7 repelling beads joined by 10 springs

Classical beads a to g move in three dimensions. Each of the springs ab, af, bc, bf, cd, ce, cg, de, ef, fg has the energy r²/2, and each of the 21 pairs of beads adds 1/r, r being their distance. Springs can cross. Enclose the lowest energy E₀.

Bounds are rounded outwards (lower ones down, upper ones up), the best c down, and energies in other dimensions up. Gaps come from the printed bounds.

For any w > 0, 1/r ≥ m(w) − wr²/2 with m = (3/2)w^(1/3), and equality at w = 1/r³. Giving each pair a weight w leaves Σ m(w) plus a quadratic form in the positions, with the matrix Ω = L − L(w), where L is the springs' graph Laplacian and L(w) that of the weights. So Ω ⪰ 0 proves E₀ ≥ Σ m(w).

Equal weights. The degrees are 2, 3, 4, 2, 3, 4, 2, and det(λ − L) = λ(λ³ − 9λ² + 24λ − 17)(λ³ − 11λ² + 36λ − 35). Its lowest nonzero root, 1.1206, must cover the eigenvalue 7w of L(w), so w = 0.16 (rounded down) and E₀ ≥ 17.10.

Paths. There are 10, 10, 1 pairs at graph distances D = 1, 2, 3. Try w = c/D³. By Cauchy–Schwarz a pair's r² is at most D times the sum of r² along a shortest path, so it loads each spring there by c/D², shared equally among such paths. The loads, divided by c, are
bc ef: 1 + (10/3)/4 + (1/2)/9 = 1.8889
cg fg: 1 + (7/3)/4 = 1.5833
af cd: 1 + 2/4 + (1/2)/9 = 1.5556
bf ce: 1 + (4/3)/4 = 1.3333
ab de: 1 + 1/4 + (1/2)/9 = 1.3056
Loads up to 1 keep Ω ⪰ 0, so c ≈ 0.5294. The unrounded c gives m ≈ 1.2135, 0.6067, 0.4045 and E₀ ≥ 18.60. Testing Ω directly allows c = 0.6464, for 19.88.

Free weights. E is convex in the Gram matrix of the beads, so its minimum in 6 dimensions is easy to find, and its unrounded distances give the best w, here rounded down.
pairs | D | r | w | m
ab de | 1 | 1.092 | 0.766 | 1.3725
af cd | 1 | 1.178 | 0.611 | 1.2728
bc ef | 1 | 1.357 | 0.4 | 1.1052
bf ce | 1 | 1.043 | 0.88 | 1.4374
cg fg | 1 | 1.217 | 0.555 | 1.2327
ac df | 2 | 2.279 | 0.0844 | 0.6580
ae bd | 2 | 2.366 | 0.0755 | 0.6340
ag dg | 2 | 2.167 | 0.0982 | 0.6920
be | 2 | 1.785 | 0.175 | 0.8390
bg eg | 2 | 1.678 | 0.211 | 0.8930
cf | 2 | 1.398 | 0.365 | 1.0720
ad | 3 | 3.224 | 0.0298 | 0.4650
Ω has the diagonal 0.335, 0.493, 1.105, 0.335, 0.493, 1.105, 0.272, and exact elimination finds only the positive pivots 0.335, 0.329, 0.194, 0.01, 0.004, 0.003. So E₀ ≥ 20.9712. Weights of 14 digits (<0.01 s) give 20.978890, and with the best of 150 descents in 3D,
20.978890 ≤ E₀ ≤ 20.978891.

Relative to the upper bound, the gap is 18% with equal weights, 11% with paths, 5.2% with the best c and under 0.0001% with free weights. The relaxed optimum spans 3 dimensions (numerically), with Σx² = 6.85, 1.68, 0.920 along its principal axes. The best energies found in 1D (23.6227) and in 2D (21.3748) obey the same bound.